A ladder of bounds on the lowest ¹Σ⁺, ³Σ⁺ and ³Π levels of NH⁶⁺ at R = 2.5 bohr

Two electrons move in the continuum around fixed nuclei: N and H are a distance R apart, where R = 2.5. In atomic units Ĥ = h₁ + h₂ + 1/r₁₂, with h = −∇²/2 − 7/r_N − 1/r_H. Energies omit the nuclear repulsion, 7/2.5 = 2.8. The point group is C∞v, of whose rotations about the z axis only multiples of 45° are used to sort the states. In each of the sectors ¹Σ⁺ (totally symmetric), ³Σ⁺ and ³Π (transforming like x), the levels are E₀ ≤ E₁ ≤ …, with each multiplet counted once. Enclose E₀.

Bounds are rounded outwards (lower ones and ρ down, upper ones up). Percentage gaps come from the printed numbers.

The simplest bound unites the centres. With the hydrogen-like g_A = −∇²/2 − 8/r_A, h = (7/8)g_N + (1/8)g_H, so dropping the repulsion and filling each g's shells gives at least −64 for singlets (1s²) and −40 for triplets (1s 2s). The states of h below −2.8 are counted by the eigenvalues above 1 of its Birman–Schwinger kernel. Expanding that in 1300 Sturmians, with a bound on the rest, shows that eigenvalue number 15 is at most 0.934, so there are only 14: 6×σ + 3×π + δ. Gaussian orbitals |i⟩ approximate those, and 5×σ + 3×π + δ more, marked °, allow for correlation. Bounds on their residuals prove h ≥ Σ eᵢ|i⟩⟨i| − 2.8(1 − P), where P projects on all 27. These are the main ones used below, with their radius about the centre of charge, their mean inverse distance from each kind of centre (which shows where they sit) and their e:

orbital | √⟨r²⟩ | ⟨1/r_N⟩ | ⟨1/r_H⟩ | e
1σ | 0.398 | 7.00 | 0.40 | −24.902
2σ | 0.746 | 1.74 | 0.48 | −6.605
1π | 0.838 | 1.75 | 0.39 | −6.518
3σ | 1.05 | 1.76 | 0.34 | −6.465
4σ | 1.8 | 0.69 | 0.98 | −3.541
2π | 1.6 | 0.78 | 0.48 | −3.193
5σ | 1.8 | 0.78 | 0.37 | −3.089
3π | 1.9 | 0.79 | 0.31 | −3.026
4π° | 1.4 | 1.45 | 0.38 | −0.877

¹Σ⁺ has 11·12/2 (σ⊗σ) + 6·7/2 (π⊗π) + 2·3/2 (δ⊗δ) = 90 configurations. ³Σ⁺ has 11·10/2 (σ⊗σ) + 6·5/2 (π⊗π) + 2·1/2 (δ⊗δ) = 71 configurations. ³Π has 11·6 (σ⊗π) + 6·2 (π⊗δ) = 78 configurations. Without repulsion a configuration has its bare energy, the sum of its e. A state with an electron outside P is only known to lie above −24.902 − 2.8 = −27.702, a ceiling on every bound from these orbitals. Bazley's projection restores part of the repulsion: by Cauchy–Schwarz, 1/r₁₂ is at least the operator that is (Q r₁₂ Q)⁻¹ on a set Q of configurations and 0 elsewhere, so that replacement lowers every level.

Alone in Q, a configuration is lifted by 1/⟨r₁₂⟩, which is less than its true ⟨1/r₁₂⟩, while the others stay at their bare energies. The lowest few are:

sector | configuration | bare | ⟨r₁₂⟩ | bare + 1/⟨r₁₂⟩ | ⟨1/r₁₂⟩
¹Σ⁺ | (1σ)² | −24.902 − 24.902 = −49.804 | 0.3125 | −46.60 | 4.38
¹Σ⁺ | 1σ 2σ | −24.902 − 6.605 = −31.507 | 0.8042 | −30.26 | 1.72
¹Σ⁺ | 1σ 3σ | −24.902 − 6.465 = −31.367 | 0.8106 | −30.13 | 1.72
¹Σ⁺ | 1σ 4σ | −24.902 − 3.541 = −28.443 | 1.908 | −27.92 | 0.692
³Σ⁺ | 1σ 2σ | −24.902 − 6.605 = −31.507 | 0.8313 | −30.30 | 1.45
³Σ⁺ | 1σ 3σ | −24.902 − 6.465 = −31.367 | 0.8353 | −30.17 | 1.44
³Σ⁺ | 1σ 4σ | −24.902 − 3.541 = −28.443 | 1.912 | −27.92 | 0.653
³Σ⁺ | 1σ 5σ | −24.902 − 3.089 = −27.991 | 1.663 | −27.39 | 0.738
³Π | 1σ 1π | −24.902 − 6.518 = −31.420 | 0.7679 | −30.12 | 1.58
³Π | 1σ 2π | −24.902 − 3.193 = −28.095 | 1.619 | −27.48 | 0.757
³Π | 1σ 3π | −24.902 − 3.026 = −27.928 | 1.679 | −27.33 | 0.756
³Π | 1σ 4π° | −24.902 − 0.877 = −25.779 | 1.203 | −24.95 | 1.33

With Q made of all configurations of the lowest orbitals (12 s in all), each sector's first two levels are bounded as follows:

orbitals | size of Q in ¹Σ⁺ | E₀ ≥ | E₁ ≥ | size of Q in ³Σ⁺ | E₀ ≥ | E₁ ≥ | size of Q in ³Π | E₀ ≥ | E₁ ≥
1 | 1 | −46.604 | −31.507 | 0 | −31.507 | −31.367 | 0 | −31.420 | −28.095
2 | 3 | −46.559 | −31.367 | 1 | −31.367 | −30.305 | 0 | −31.420 | −28.095
4 | 4 | −46.553 | −31.367 | 1 | −31.367 | −30.305 | 2 | −30.114 | −28.095
5 | 7 | −46.505 | −30.270 | 3 | −30.342 | −30.112 | 3 | −30.110 | −28.095
8 | 13 | −46.498 | −30.250 | 7 | −30.326 | −30.102 | 8 | −30.092 | −27.928
14 | 28 | −46.478 | −30.223 | 18 | −30.306 | −30.067 | 21 | −30.061 | ceiling
19 | 56 | −46.345 | −30.116 | 42 | −30.236 | −29.988 | 40 | −29.985 | ceiling
27 | 90 | −45.861 | −30.004 | 71 | −30.196 | −29.933 | 78 | −29.926 | ceiling

For a normalized ψ of K symmetrized correlated Gaussians, λ = ⟨Ĥ⟩ is an upper bound and r = (Ĥ − λ)ψ is the residual. If λ < ρ ≤ E₁, then (Ĥ − E₀)(Ĥ − ρ) ≥ 0, which gives Temple's E₀ ≥ λ − ‖r‖²/(ρ − λ). Even with half its kinetic energy, h is certified to stay above −52. So with T the electrons' kinetic energy and any s > 0, Ĥ + c ≥ (T + s)/2 for c = 104 + s/2. Dividing the product by Ĥ + c discounts the residual's short wavelengths, and gives the weighted bound E₀ ≥ λ − μ(ρ + c)/(ρ − λ) for a certified μ ≥ 2⟨r|(T + s)⁻¹|r⟩. Both norms are rounded up far enough to cover the rounding of λ.

¹Σ⁺ has ρ = −30.01, s = 20 and c = 114:

K | λ | ‖r‖² | μ | Temple's bound | weighted bound | seconds
1 | −41.153 | 1360 | 8.62 | −163.3 | −106.126 | 0.04
2 | −44.550 | 1190 | 2.31 | −126.4 | −57.894 | 0.06
4 | −45.333 | 810 | 0.600 | −98.2 | −48.622 | 0.1
8 | −45.561 | 270 | 0.0538 | −63.0 | −45.852 | 0.3
16 | −45.5799 | 125 | 0.00437 | −53.61 | −45.6035 | 0.6
32 | −45.581454 | 34.0 | 0.000145 | −47.77 | −45.582237 | 1.5
64 | −45.5815040 | 14.5 | 4.34×10⁻⁶ | −46.513 | −45.5815275 | 3.5

In the last row ρ − λ = 15.5715040, so the weighted bound subtracts 4.34×10⁻⁶·83.99/15.5715040 ≤ 0.0000235.

³Σ⁺ has ρ = −29.933, s = 20 and c = 114:

K | λ | ‖r‖² | μ | Temple's bound | weighted bound | seconds
2 | −29.468 | 738 | 1.58 | no bound | no bound | 0.05
4 | −30.088 | 340 | 0.133 | −2223.7 | −102.223 | 0.1
8 | −30.156 | 222 | 0.0445 | −1025.7 | −46.932 | 0.2
16 | −30.180 | 104 | 0.00776 | −451.3 | −32.822 | 0.6
32 | −30.184 | 47.7 | 0.00112 | −220.3 | −30.560 | 1.5
64 | −30.1849 | 20.6 | 9.16×10⁻⁵ | −112.0 | −30.2155 | 3.4
128 | −30.18501 | 15.7 | 1.63×10⁻⁵ | −92.5 | −30.19045 | 9.0

In the last row ρ − λ = 0.25201, so the weighted bound subtracts 1.63×10⁻⁵·84.067/0.25201 ≤ 0.00544.

³Π has ρ = −27.702, s = 20 and c = 114 (its Gaussians also reach ³Φ, which Bazley's bound puts above −27.702):

K | λ | ‖r‖² | μ | Temple's bound | weighted bound | seconds
2 | −28.858 | 677 | 1.74 | −614.5 | −158.753 | 0.08
4 | −29.642 | 491 | 0.507 | −282.8 | −52.196 | 0.2
8 | −29.876 | 275 | 0.0833 | −156.4 | −33.183 | 0.3
16 | −29.908 | 85.5 | 0.00654 | −68.7 | −30.164 | 1
32 | −29.9115 | 28.8 | 0.000306 | −43.0 | −29.9235 | 2.1
64 | −29.91166 | 16.0 | 7.27×10⁻⁵ | −37.16 | −29.91450 | 4.6
128 | −29.91168 | 10.9 | 2.67×10⁻⁵ | −34.85 | −29.91273 | 12

In the last row ρ − λ = 2.20968, so the weighted bound subtracts 2.67×10⁻⁵·86.298/2.20968 ≤ 0.00105.

Here are the lower bounds together. In brackets is each one's gap to the best upper bound, relative to the ionization energy (the ion's ground energy, from a separate trial function, less this level's upper bound: −24.900 + 45.581 = 20.681 for ¹Σ⁺, −24.900 + 30.185 = 5.285 for ³Σ⁺, −24.900 + 29.911 = 5.011 for ³Π).

method | ¹Σ⁺ | ³Σ⁺ | ³Π
united centres | −64 (89%) | −40 (186%) | −40 (201%)
bare | −49.804 (20%) | −31.507 (25%) | −31.420 (30%)
Bazley, one configuration | −46.604 (4.9%) | −31.367 (22%) | −30.118 (4.1%)
Bazley, 27 orbitals | −45.861 (1.4%) | −30.196 (0.21%) | −29.926 (0.29%)
Temple | −46.513 (4.5%) | −92.5 (1179%) | −34.85 (99%)
weighted | −45.5815275 (0.00011%) | −30.19045 (0.10%) | −29.91273 (0.021%)
E₀ ∈ | [−45.5815275, −45.5815040] | [−30.19045, −30.18501] | [−29.91273, −29.91168]

³Σ⁺ − ¹Σ⁺ is in [15.3910540, 15.3965175], and the first row whose bound on ³Σ⁺ proves that order is "united centres". ³Π − ¹Σ⁺ is in [15.6687740, 15.6698475], and the first row whose bound on ³Π proves that order is "united centres". Adding 2.8 for the centres puts ¹Σ⁺ above −42.782, at least 1.940 above separated ground-state N⁵⁺ + H⁺ (at most −(7 − 5/16)² ≤ −44.722, by a screened 1s² trial function). The lowest triplet is ³Σ⁺, as the same methods give ³Π ≥ −29.91273 and at least −27.702 in every other sector. The last trial functions have these means, which are not bounds (Σ runs over the electrons, and equivalent centres are averaged):

state | kinetic energy | r₁₂ | 1/r₁₂ | Σ1/r_N | Σ1/r_H
¹Σ⁺ | 44.781 | 0.335 | 4.063 | 13.375 | 0.800
³Σ⁺ | 29.273 | 0.963 | 1.231 | 8.548 | 0.854
³Π | 29.137 | 0.855 | 1.428 | 8.526 | 0.792